The 5fδ level of Be³⁺ beside an antiproton at R = 8 bohr

An electron in ℝ³ has H = −½Δ − 4/r_A + 1/r_B in atomic units, with A and B fixed 8 apart. In ξ = (r_A+r_B)/8 and η = (r_B−r_A)/8, 5fδ has axial angular momentum m = 2, one node in ξ and one node in η. We enclose the 5fδ eigenvalue E.

Bounds are rounded outwards (lower ones down, upper ones up). Gaps and percentages come from the printed numbers, unless stated otherwise.

At R = 0 the level is the 5f state of charge 3, at −9/50. At large R, 5fδ becomes A's n = 5 parabolic state with n₁ = 1, n₂ = 1, at −8/25.

With E = −(1/32)p², 2r_Ar_B(H−E) splits into
X = −∂(ξ²−1)∂ + 4/(ξ²−1) + p²(ξ²−1) − 24ξ on ξ > 1 and Y = −∂(1−η²)∂ + 4/(1−η²) + p²(1−η²) − 40η on |η| < 1.
Let α be X's second eigenvalue, and β Y's second. Both grow with p, and they cancel at the p of 5fδ. So any p and λ with α ≥ λ ≥ −β prove E ≥ −(1/32)p², and the reverse inequalities prove the reverse.

For a lower bound take p = 2.7 and λ = −7.5, and put ν = 24/2p = 40/9 and x = 5.4(ξ−1). Expand in Laguerre functions, f = x e^(−x/2) Σ cₖLₖ⁽²⁾(x), whose squared norms go as the binomials C(k+2,2). X is the diagonal 10.8(k+3/2) − ν(ν−1) − 24, plus D†D with D = x d/dx + x/2 − 31/9, minus 10.8/(x+10.8). D†D is a sum of squares that link neighbouring k. The last term is −1 plus more squares, since f²x/(x+10.8) is the minimum of (f−d)² + xd²/10.8 over a second series d with coefficients dₖ. Dropping the squares that reach k ≥ 3 can only lower X + 7.5. It leaves a diagonal tail ≥ 15.7 and this form, exact in the proof and rounded here:
−16.61c₀² − 17.43c₁² + 29.95c₂² + (2.444c₀ + 3c₁)² + 3(1.444c₁ + 4c₂)² + (c₀ − d₀)² + 3(c₁ − d₁)² + 6(c₂ − d₂)² + 0.2778(d₀ − d₁)² + 1.111(d₁ − d₂)².
Gaussian elimination, here and below on the exact form, gives the pivots 1.28 (d₀), −10.4 (c₀), 4.33 (d₁), 3.70 (c₁), 6.65 (d₂), 2.05 (c₂). Each negative one counts an eigenvalue under λ, and with one negative pivot, α ≥ −7.5.

On series Σ (2l+1)uₗPₗ⁽²⁾(η) of associated Legendre functions, Y − 7.5 has the form Σ C(l+2,4)[(2l+1)(l²+l−47.5)uₗ² + 40(l+3)(uₗ−uₗ₊₁)² + 7.29(l+3)(l+4)(uₗ−uₗ₊₂)²/(2l+3)]. Dropping the squares that reach l ≥ 9 leaves a tail ≥ 42.5 and this symmetric 7×7 band matrix:
l | diagonal | to l+1 | to l+2 | pivot
2 | 23.74 | −200 | −31.24 | 23.7
3 | 327.6 | −1200 | −170.1 | −1357
4 | 2275 | −4200 | −556.7 | 3812
5 | 10246 | −11200 | −1413 | 6035
6 | 35013 | −25200 | −3062 | 11911
7 | 93078 | −50400 | – | 27115
8 | 140927 | – | – | 17837
With one negative pivot, β ≥ 7.5 and E ≥ −(1/32)(2.7)² ≥ −0.2279.

For an upper bound keep every square, but set the coefficients with k ≥ 3 or l ≥ 9 to zero, which can only raise α and β. At p = 2.67, λ = −7.9 and ν = 400/89, X + 7.9 gives
−16.79c₀² − 18.32c₁² + 27.45c₂² + (2.494c₀ + 3c₁)² + 3(1.494c₁ + 4c₂)² + 6(0.4944c₂)² + (c₀ − d₀)² + 3(c₁ − d₁)² + 6(c₂ − d₂)² + 0.2809(d₀ − d₁)² + 1.124(d₁ − d₂)² + 2.809d₂²,
with pivots 1.28 (d₀), −10.3 (c₀), 4.35 (d₁), 3.50 (c₁), 9.45 (d₂), −9.24 (c₂), so α < −7.9. Y − 7.9 gives Σ C(l+2,4)[(2l+1)(l²+l−47.9)uₗ² + 40(l+3)(uₗ−uₗ₊₁)² + 7.1289(l+3)(l+4)(uₗ−uₗ₊₂)²/(2l+3)]:
l | diagonal | to l+1 | to l+2 | pivot
2 | 21.05 | −200 | −30.55 | 21.1
3 | 309.8 | −1200 | −166.3 | −1590
4 | 2208 | −4200 | −544.4 | 3561
5 | 10057 | −11200 | −1382 | 5481
6 | 34570 | −25200 | −2994 | 9003
7 | 98103 | −50400 | – | 9555
8 | 242232 | – | – | −132678
With 2 negative pivots, β < 7.9 and E < −0.2227.

Keeping N Laguerre and L Legendre terms, and tuning p, gives these bounds on E. The spreads are the distances between the two bounds on α, and on β, at the true p.
N | L | α spread | β spread | lower | upper | gap/(−E) | time
0 | 0 | – | – | −0.963 | none | – | 5 ms
3 | 3 | 0.02 | 28 | −0.458 | −0.157 | 134% | 9 ms
3 | 5 | 0.02 | 8 | −0.283 | −0.215 | 30% | 10 ms
3 | 7 | 0.02 | 0.3 | −0.2270 | −0.2241 | 1.3% | 8 ms
3 | 9 | 0.02 | 0.002 | −0.22459 | −0.22441 | 0.080% | 10 ms
4 | 9 | 8×10⁻⁵ | 0.002 | −0.224497 | −0.224480 | 0.0076% | 9 ms
4 | 11 | 8×10⁻⁵ | 4×10⁻⁶ | −0.22448243 | −0.22448177 | 0.00029% | 10 ms
5 | 11 | 2×10⁻⁶ | 4×10⁻⁶ | −0.224482059 | −0.224482012 | 2.1×10⁻⁵% | 10 ms
6 | 13 | 6×10⁻⁸ | 4×10⁻⁹ | −0.22448201943 | −0.22448201891 | 2.3×10⁻⁷% | 10 ms
The first row, with no squares, solves 10p + 12/p − 144/p² = 53. With long cuts but one whole group of squares omitted, the bound is −0.581 without 40(1−η) (159% too low), −0.275 without p²(1−η²) (23% too low), −0.264 without D†D (18% too low) and −0.2267 without the differences of the dₖ (0.99% too low).

Uncertified, the eigenfunctions of X and Y for 5fδ have ⟨ξ⟩ = 1.965, ⟨ξ²⟩ = 4.422, ⟨η⟩ = 0.474 and ⟨η²⟩ = 0.325. So ⟨1/r_A⟩ = (1/4)(1.965 + 0.474)/(4.422 − 0.325) = 0.149, ⟨1/r_B⟩ = (1/4)(1.965 − 0.474)/(4.422 − 0.325) = 0.0910. Their unrounded values give ⟨−½Δ⟩ = 0.280 and, by the virial theorem, dE/dR = −0.0069.

Changing B's charge at R = 8, cuts that reach a gap of 0.01% before rounding give:
Z_B | p | N | L | E
0 | 3.2 | 4 | 9 | [−0.32002, −0.31999]
−0.25 | 3.1 | 4 | 9 | [−0.29529, −0.29526]
−0.5 | 2.9 | 4 | 9 | [−0.27113, −0.27110]
−0.75 | 2.8 | 4 | 9 | [−0.24753, −0.24751]
−1 | 2.7 | 4 | 9 | [−0.22450, −0.22448]
−1.25 | 2.5 | 4 | 9 | [−0.20204, −0.20202]
−1.5 | 2.4 | 3 | 10 | [−0.18016, −0.18014]